Ground-state bootstrap of an anharmonic well in a magnetic field

A spinless particle of unit mass and charge moves in ℝ², with ħ = 1, in a uniform field B = 0.5 across the plane. H = ½(p − A)² + V, with A = ½B(−y, x) and
  V = −2x² + x⁴ + 0.5y² + 0.5x²y².
Bound the ground energy E₀ on both sides.

Bounds, including those on V and trial energies, are rounded outwards (lower ones down, upper ones up). Widths and growth factors come from the printed numbers, and keep two significant digits.

Expanded,
  H = 0.5p_x² + 0.5p_y² − 0.25xp_y + 0.25yp_x + x⁴ + 0.5x²y² − 1.96875x² + 0.53125y².
Means are averaged over the symmetries (x, y) → (−x, −y); y → −y with complex conjugation. The equations of motion are
  i[H, x] = p_x + 0.25y
  i[H, y] = p_y − 0.25x
  i[H, p_x] = 0.25p_y − 4x³ − xy² + 3.9375x
  i[H, p_y] = −0.25p_x − x²y − 1.0625y
and stationarity gives
  O = xy: ⟨xp_y⟩ + ⟨yp_x⟩ − 0.25⟨x²⟩ + 0.25⟨y²⟩ = 0
  O = xp_x: (16⟨p_x²⟩ + 4⟨xp_y⟩ + 4⟨yp_x⟩ − 64⟨x⁴⟩ − 16⟨x²y²⟩ + 63⟨x²⟩)/16 = 0
  O = yp_y: (16⟨p_y²⟩ − 4⟨xp_y⟩ − 4⟨yp_x⟩ − 16⟨x²y²⟩ − 17⟨y²⟩)/16 = 0
No operator lowers the ground energy, so ⟨O†[H, O]⟩ ≥ 0:
  O = x − iy: −⟨xp_y⟩ + ⟨yp_x⟩ + 0.25⟨x²⟩ + 0.25⟨y²⟩ + 1 ≥ 0
  O = p_x + ip_y: (−4⟨p_x²⟩ − 4⟨p_y²⟩ + 64⟨x³p_y⟩ − 16⟨x²yp_x⟩ + 16⟨xy²p_y⟩ − 63⟨xp_y⟩ − 17⟨yp_x⟩ + 104⟨x²⟩ + 8⟨y²⟩ − 23)/16 ≥ 0
  O = p_x − ip_y: (4⟨p_x²⟩ + 4⟨p_y²⟩ − 64⟨x³p_y⟩ + 16⟨x²yp_x⟩ − 16⟨xy²p_y⟩ + 63⟨xp_y⟩ + 17⟨yp_x⟩ + 104⟨x²⟩ + 8⟨y²⟩ − 23)/16 ≥ 0
  O = p_x − ix: (−32⟨p_x²⟩ + 8⟨xp_y⟩ − 8⟨yp_x⟩ − 128⟨x⁴⟩ − 32⟨x²y²⟩ + 318⟨x²⟩ + 16⟨y²⟩ − 47)/32 ≥ 0
  O = p_y − iy: (−32⟨p_y²⟩ + 8⟨xp_y⟩ − 8⟨yp_x⟩ − 32⟨x²y²⟩ + 16⟨x²⟩ − 34⟨y²⟩ + 33)/32 ≥ 0
Products of x and p are Weyl-ordered.

The lowest Landau level and V ≥ −1.001, which a sum of squares proves, give E₀ ≥ −0.751. With mixed moments, H equals −0.4 + 0.5x²y² + Σ v†Gv, where the positive pivots of G's Gaussian elimination show that it is a sum of squares:
  v = (x², 1), G = [1, −1.054375; −1.054375, 1.16], pivots ≈ 1.0, 0.048
    v†Gv = x⁴ − 2.10875x² + 1.16
  v = (p_y, ip_x, iy, x), G = [0.5, −0.16, −0.51, −0.125; −0.16, 0.5, 0.125, 0.25; −0.51, 0.125, 0.53125, 0.11; −0.125, 0.25, 0.11, 0.14], pivots ≈ 0.50, 0.45, 0.0078, 0.010
    v†Gv = 0.5p_x² + 0.5p_y² − 0.25xp_y + 0.25yp_x + 0.14x² + 0.53125y² − 0.76
So E₀ ≥ −0.4.

By themselves, squares O†O with O above weight 2 add nothing, since their leading terms can't cancel. They count in the rows that impose both ⟨O†O⟩ ≥ 0 and ⟨O†[H, O]⟩ ≥ 0. The weights are 1 for x and y and 2 for each momentum. The table has the least and greatest ⟨H⟩ that the constraints allow, for all O up to a weight, from exactly checked semidefinite duals. The width between them is relative to E₀ − min V ≈ 1.52.

constraints | free moments | lower | upper | width | seconds
squares only | 9 | −0.34 | none | — | 0.07
both, weight 2 | 7 | −0.34 | 0.84 | 0.78 | 0.1
both, weight 3 | 15 | 0.490 | 0.71 | 0.14 | 0.2
both, weight 4 | 24 | 0.51573 | 0.5232 | 0.0049 | 0.3
both, weight 5 | 39 | 0.5158793 | 0.515898 | 1.2×10⁻⁵ | 1
both, weight 6 | 55 | 0.51588155 | 0.51588161 | 3.9×10⁻⁸ | 5

A trial state with 46 oscillator states a mode gives E₀ ≤ 0.51588158. With constraints left out at weight 4, each bound's distance from the opposite end of the best interval, [0.51588155, 0.51588158], grows by the factor in brackets:

restriction | lower | upper
momenta appear in no product | 0.481 (×230) | 0.77 (×35)
no product of two momenta | 0.5135 (×16) | 0.566 (×6.8)
no O above weight 2 mixes variables | 0.500 (×100) | 0.598 (×11)
⟨O†[H, O]⟩ ≥ 0 only to weight 3, stationarity kept | 0.490 (×170) | 0.71 (×27)
⟨O†O⟩ only to weight 3 | 0.5075 (×55) | 0.63 (×16)

With ⟨H⟩ at most the trial state's energy, the constraints bound other means, beside uncertified values.

mean of | certified at weight 4 | an optimum with squares only
L = xp_y − yp_x | [0.00712, 0.00768] | 0.055
x² + y² | [0.9256, 0.9278] | 1.52
x² − y² | [0.1224, 0.1254] | 0.58
(x² + y²)² | [1.4962, 1.5004] | not fixed

The trial states (x + iy)ᵐ exp(−(x² + y²)/4v) have energies
  m = 0: 0.25/v − 1.4375v + 3.5v² ≤ 0.609 at v = 0.41
  m = 1: 0.5/v − 0.25 − 2.875v + 10.5v² ≤ 1.457 at v = 0.34
At B = 0, weight 4 and a trial state put the ground energy in [0.48741, 0.48760], so the diamagnetic shift is in [0.028281, 0.028472]. In other fields, at weight 4:

B | E₀ | ⟨xp_y − yp_x⟩
0.25 | [0.494, 0.508] | [0.0031, 0.0075]
0.75 | [0.5504, 0.5550] | [0.0112, 0.0156]
1 | [0.5976, 0.6007] | [0.0170, 0.0210]